Relaxation rate of a facilitated spin chain

In equilibrium the sites of an infinite chain independently hold 0 or 1, with probabilities 1/5 and 4/5. Site i is redrawn at rate 1 if at least one of the sets {i + 2}, {i − 2, i + 1} and {i − 1, i + 1} holds only 1's, and is frozen otherwise. Bound the generator's gap Δ.

All bounds are rounded outwards (lower ones down, upper ones up). The percentage width comes from the printed bounds, as does the percentage after “at least”, which is rounded down.

Minus the generator is H = Σhᵢ, where hᵢ = g(1 − average over site i), and the rate g depends on the context, which is written with a dot for that site. A site with 11 on its right is always mobile, so that string can spread to free any site, and only constants are invariant.

On 2 free sites (in parentheses) between fixed ones, the nonzero blocks of H are
00(00,01)01 (and 4 more with this spectrum): [[4,−4], [−1,1]]/5, eigenvalues 0, 1
00(00,01,10,11)10 (and 4 more with this spectrum): [[4,0,−4,0], [0,4,0,−4], [−1,0,5,−4], [0,−1,−1,2]]/5, characteristic polynomial x(x − 1)(5x² − 10x + 4), eigenvalues 0, (5 − √5)/5, 1, (5 + √5)/5
00(00,01,10,11)11 (and 5 more with this spectrum): [[8,−4,−4,0], [−1,5,0,−4], [−1,0,5,−4], [0,−1,−1,2]]/5, eigenvalues 0, 1 (×2), 2

On 3 free sites, the slowest blocks of H are
00(000,001,010,011,100,101,110,111)01: [[4,−4,0,0,0,0,0,0], [−1,5,0,0,0,−4,0,0], [0,0,4,−4,0,0,0,0], [0,0,−1,5,0,0,0,−4], [0,0,0,0,4,−4,0,0], [0,−1,0,0,−1,6,0,−4], [0,0,0,0,0,0,4,−4], [0,0,0,−1,0,−1,−1,3]]/5, characteristic polynomial x(x − 1)(5x² − 10x + 4)(125x⁴ − 500x³ + 675x² − 360x + 64), eigenvalues 0, 0.376, (5 − √5)/5, 0.641, 1, …
10(000,001,010,011,100,101,110,111)01: [[4,−4,0,0,0,0,0,0], [−1,5,0,0,0,−4,0,0], [0,0,8,−4,0,0,−4,0], [0,0,−1,5,0,0,0,−4], [0,0,0,0,4,−4,0,0], [0,−1,0,0,−1,6,0,−4], [0,0,−1,0,0,0,5,−4], [0,0,0,−1,0,−1,−1,3]]/5, characteristic polynomial x(x − 1)²(625x⁵ − 3750x⁴ + 8375x³ − 8550x² + 3916x − 640), eigenvalues 0, 0.381, 0.623, 1 (×2), 1.21, …

A short certificate, checked exactly, is M = 0.5{h₁,h₂} + 0.25{h₂,h₃} + 0.25{h₃,h₄} + 0.73{h₁,h₃} + 0.27{h₂,h₄} + {h₁,h₄} + ΣᵢΣ_P aᵢ(P) Pᵢ ≥ 0, where h = ΣP, with one projector P for each context:
context | a₁, a₂, a₃, a₄ | 1 − Σa
00·01 | 0.12, 0.15, 0.19, 0.14 | 0.4
00·11 | 0.8, 0.05, −0.05, −0.2 | 0.4
01·01 | 0.25, 0.25, 0.2, −0.1 | 0.4
01·10 | 0.01, 0.35, 0.35, −0.11 | 0.4
01·11 | 0.13, −0.05, 0.5, 0.02 | 0.4
10·01 | 0.13, 0.24, 0.17, 0.06 | 0.4
10·10 | 0.4, 0, 0.25, −0.05 | 0.4
10·11 | 0.25, −0.1, 0.6, −0.15 | 0.4
11·01 | 0.2, 0.3, 0, 0.1 | 0.4
11·10 | 0.01, 0.08, 0.3, 0.21 | 0.4
11·11 | 0.2, 0.05, 0.25, 0.1 | 0.4
The anticommutators have total weight 1 at each distance up to 3, as in H², and farther terms commute and have products ≥ 0. So the translates of M add up to at most H² − 0.4H, and Δ ≥ 0.4.

Upper bounds. A test function Σₓe^(ikx)uₓ gives Δ ≤ f/S, its Dirichlet form over its variance, per site. Below, [w] is 1 where the string w occurs and 0 elsewhere. For u = [0] at k = 0, f sums probability × rate × |change|² over one direction of each move that contributes: (1→0)01 16/125 × 1/5 × 1; 00(1→0)11 64/3125 × 1/5 × 1; 10(1→0)1 64/625 × 1/5 × 1; 1(1→0)1 64/125 × 1/5 × 1. S is the Fourier sum of the covariances at all distances, and both come from unrounded values. The best few distinct bounds from each length of string, with k the best multiple of π/2 or π/3 for each u:
u | mean | covariance at distance 0, 1, … | k | S | f | Δ ≤
[0] | 1/5 | 4/25 | 0 | 4/25 | 2384/15625 | 596/625
[10] | 4/25 | 84/625, −16/625 | π | 116/625 | 592/3125 | 148/145
[11] | 16/25 | 144/625, 64/625 | 0 | 272/625 | 7104/15625 | 444/425
[000] | 1/125 | 124/15625, 24/15625, 4/15625 | 0 | 36/3125 | 192/15625 | 16/15
[101] | 16/125 | 0.112, −256/15625, 64/15625 | π | 2384/15625 | 2512/15625 | 157/149
[0000] | 1/625 | 0.00160, 0.000317, 24/390625, 4/390625 | 0 | 928/390625 | 192/78125 | 30/29
[00000] | 1/3125 | 0.000320, 0.0000639, 0.0000127, 2.46×10⁻⁶, … | 0 | 0.000479 | 0.000492 | 1.03
[000000] | 1/15625 | 0.0000640, 0.0000128, 2.56×10⁻⁶, 5.08×10⁻⁷, … | 0 | 23424/244140625 | 192/1953125 | 125/122
Optimizing u on 2, 3, 7, 9 sites (2, 4, 64, 256 parameters, 0.5 s) gives Δ ≤ 0.945, 0.835, 0.679, 0.654 at k = 0.

Lower bounds. Let εₘ be the least nonzero level of m consecutive terms with the worst fixed boundary. Terms more than 2 apart commute, so their products are ≥ 0, and ‖h‖ ≤ 1. Squaring the block and adding its translates, as Knabe did, then gives Δ ≥ (mεₘ − 2²)/(m − 2), which no length below makes positive. More flexibly, a semidefinite program makes Σᵢⱼhᵢhⱼ/(m − |i − j|) − γΣhᵢ/m + Y⊗1 − 1⊗Y ≥ 0 on the block, where Y acts on the excited states of m − 1 terms, within each class of strings that they connect. Over all translates Y cancels and only distant products are missing, so H² ≥ γH and Δ ≥ γ.
m | largest matrix | εₘ ≥ | that boundary | unknowns in Y | γ | seconds
3 | 8 | 0.3756 | 00…01 | 71 | 0.0844 | 0.07
4 | 16 | 0.3108 | 00…01 | 363 | 0.556 | 0.2
5 | 32 | 0.4141 | 00…01 | 1579 | 0.580 | 2
6 | 64 | 0.3945 | 00…01 | 6571 | 0.592 | 50
7 | 128 | 0.4198 | 00…00 | – | not run | 0.2
8 | 256 | 0.4198 | 00…00 | – | not run | 0.7

What mattered at m = 5. Each version of that inequality is limited by a worst block state (uncertified), whose products at distance 0, 1, … add up to about the best γ, in units of its energy. With Y = 0 it has 32, 17, 51, ≈0, ≈0% of its energy on successive terms, whereas Y forces equal shares.
version | % of its energy in the leading contexts | products by distance | γ
Y = 0 | 01·10: 46, 00·11: 30, 00·01: 19, 11·10: 4, the rest: 1 | 1.000, −0.291, −0.568, ≈0, ≈0 | 0.141
no products beyond distance 2 | 00·01: 56, 01·10: 19, 01·11: 10, 00·11: 9, the rest: 6 | 1.000, −0.200, −0.509 | 0.291
full | 00·01: 67, 00·11: 16, 01·10: 9, 01·11: 5, the rest: 3 | 1.000, −0.030, −0.571, 0.172, 0.009 | 0.580

So 0.592 ≤ Δ ≤ 0.654, a width of 9.5% of the upper bound. The level ε₈ ≤ 0.4199, with 24, 25, 51, ≈0, ≈0, ≈0, ≈0, ≈0% of its energy on successive terms, lies at least 29% below Δ: the ends put it inside the bulk gap.